Density-matrix conditions for an 11-site piece of the triangular lattice in the extended Hubbard model

The sites, with one orbital each, lie on a triangular grid:

 1   2   3   4   5
   6       7   8   9  10
                    11

The 16 nearest-neighbour bonds are 1–2–3–4–5, 7–8–9–10–11, 1–6, 2–6, 3–7, 4–7, 4–8, 5–8, 5–9 and 9–11. The Hamiltonian is H = −t Σ hᵢⱼ + U Σ nᵢ↑nᵢ↓ + V Σ (nᵢ − 1)(nⱼ − 1), where hᵢⱼ = Σσ (c†ᵢσ cⱼσ + h.c.) hops along a bond. Here t = 1, U = 12 and V = 1.5 on the bonds, so energies are in units of t.

We bound E₀, the lowest energy of this finite lattice model with nine electrons and any spin, by minimizing ⟨H⟩ under conditions that every two-electron density matrix obeys. The dual solutions are verified in interval arithmetic.

Bounds are rounded outwards (lower ones down, upper ones up, after a tiny safety margin that can shift even round values). Gaps, gains and their percentages come from the printed numbers.

The one-electron levels are −3.308, −2.266, −1.885, −0.761, 0.304, 0.741, 1 (twice), 1.433, 1.663 and 2.081, so nine free electrons leave an open shell, with one in the orbital at 0.304. The best determinant found gives E₀ ≤ −5.553 and a Lanczos vector of spin 1/2 over 152,460 determinants gives E₀ ≤ −7.968, a correlation energy of 2.415.

Averaged over spin rotations and the four permutations of the sites that preserve H, the one- and two-electron density matrices have 2023 distinct entries, which fix ⟨H⟩ and are tied by ⟨Σnᵢ⟩ = 9 and ⟨c†c(Σnᵢ − 9)⟩ = 0. Condition D asks for ⟨A†A⟩ ≥ 0 for every combination A of products cc, which gives blocks of 66 singlet and 55 triplet pairs. Alone, it lets all 36 electron pairs take the ground state of two electrons with the one-body terms divided by 8, after the products of charges are expanded. That energy is at least −1.8522 for a singlet and −1.8511 for a triplet, so E₀ ≥ 24 + 36×(−1.8522) = −42.6792. This puts 5.49 electrons in one orbital.

Q does the same for c†c†, and G for c†c less a constant, with 121 charge and 121 spin operators. T1 and T2 ask for ⟨A†A + AA†⟩ ≥ 0 with A made of ccc or of c†cc, in which three-electron terms cancel. Here their terms lie on at most two sites or on one of the 22 connected triples. Symmetry splits the blocks further.

conditions | largest block | seconds | E₀ ≥ | gap/correlation energy
DQ | 47 | 4.6 | −20.020 | 499%
DG | 83 | 5.5 | −10.072 | 87%
DQG | 83 | 5.6 | −9.902 | 80%
DQG + T1 | 110 | 8.2 | −9.025 | 44%
DQG + T2 terms within a bond | 87 | 7.5 | −9.710 | 72%
DQG + T2 terms on any two sites | 231 | 12 | −9.261 | 54%
DQG + T1 + T2 | 339 | 27 | −8.710 | 31%
DQG at Sᶻ = ½, without the spin average | 165 | 88 | −9.717 | 72%

The optima found violate the missing conditions by these lowest eigenvalues, for A with a unit vector of coefficients over distinct products of spin orbitals.

optimum | Q (singlet, triplet) | G (charge, spin) | T1 (spin ½, 3/2) | T2 (spin ½, 3/2)
D | −2.9, −2.9 | −12, −19 | −2.8, −1.7 | −11, −11
DQ | imposed | −2.8, −1.5 | −0.50, −0.50 | −2.8, −1.5
DG | −0.095, −0.00095 | imposed | −0.060, −0.046 | −0.082, −0.066
DQG | imposed | imposed | −0.063, −0.056 | −0.071, −0.061
DQG + T1 | imposed | imposed | imposed | −0.037, −0.044

A most violated T2 operator at the DQG optimum has 1%, 70% and 29% of its weight on one, two and three sites. Of the 1.192 that T1 and T2 gain together, T1 alone brings 74% and T2 within bonds 16%. Taking one block out of DQG lowers its unrounded bound by 10.110 for G's charge block, 3.607 for D's singlets, 0.874 for G's spin block, 0.170 for Q's singlets and 0.021 for D's triplets, and by under 0.001 for Q's triplets. Some of the uncertified optimal moments compare with the symmetry-averaged trial state's as follows.

moment | DQ | DQG | all five | trial state
⟨n₁⟩ | 0.532 | 0.809 | 0.807 | 0.830
⟨n₂⟩ | 0.930 | 0.801 | 0.773 | 0.759
⟨n₃⟩ | 0.990 | 0.838 | 0.846 | 0.826
⟨n₄⟩ | 1.000 | 0.798 | 0.806 | 0.828
⟨n₅⟩ | 1.000 | 0.841 | 0.843 | 0.844
⟨n₁↑n₁↓⟩ | 0.001 | 0.010 | 0.017 | 0.017
⟨n₂↑n₂↓⟩ | 0.004 | 0.013 | 0.025 | 0.021
⟨n₃↑n₃↓⟩ | 0.000 | 0.013 | 0.023 | 0.020
⟨n₄↑n₄↓⟩ | 0.000 | 0.012 | 0.021 | 0.025
⟨n₅↑n₅↓⟩ | 0.000 | 0.012 | 0.018 | 0.020
⟨h₁₂⟩ | 0.280 | 0.770 | 0.779 | 0.682
⟨h₁₆⟩ | 1.046 | 0.866 | 0.829 | 0.896
⟨h₂₃⟩ | 0.050 | 0.600 | 0.696 | 0.650
⟨h₃₄⟩ | 0.004 | 0.649 | 0.628 | 0.545
⟨h₃₇⟩ | 0.007 | 0.692 | 0.645 | 0.504
⟨S₁·S₂⟩ | −0.068 | −0.239 | −0.190 | −0.115
⟨S₁·S₆⟩ | −0.076 | −0.345 | −0.309 | −0.473
⟨S₂·S₃⟩ | −0.0003 | −0.194 | −0.177 | −0.086
⟨S₃·S₄⟩ | 0.000 | −0.193 | −0.170 | −0.084
natural occupation 4 | 1.000 | 1.396 | 1.355 | 1.435
natural occupation 5 | 1.000 | 0.708 | 0.710 | 0.882
natural occupation 6 | 1.000 | 0.454 | 0.470 | 0.449

As the electron number N varies, the first three rungs give these lower bounds.

N | best determinant | trial spin | E₀ ≤ | DQ | DG | DQG | last gap/correlation energy
5 | −3.710 | 1/2 | −5.494 | −7.661 | −6.079 | −5.999 | 28%
6 | −5.607 | 0 | −8.006 | −11.350 | −8.667 | −8.607 | 25%
7 | −6.803 | 1/2 | −9.362 | −14.604 | −10.184 | −10.145 | 31%
8 | −6.503 | 0 | −9.577 | −17.572 | −10.695 | −10.652 | 35%
9 | −5.553 | 1/2 | −7.968 | −20.020 | −10.072 | −9.902 | 80%
10 | −4.091 | 0 | −5.864 | −22.020 | −8.146 | −7.993 | 120%
11 | −2.260 | 1/2 | −3.066 | −24.001 | −4.189 | −4.020 | 118%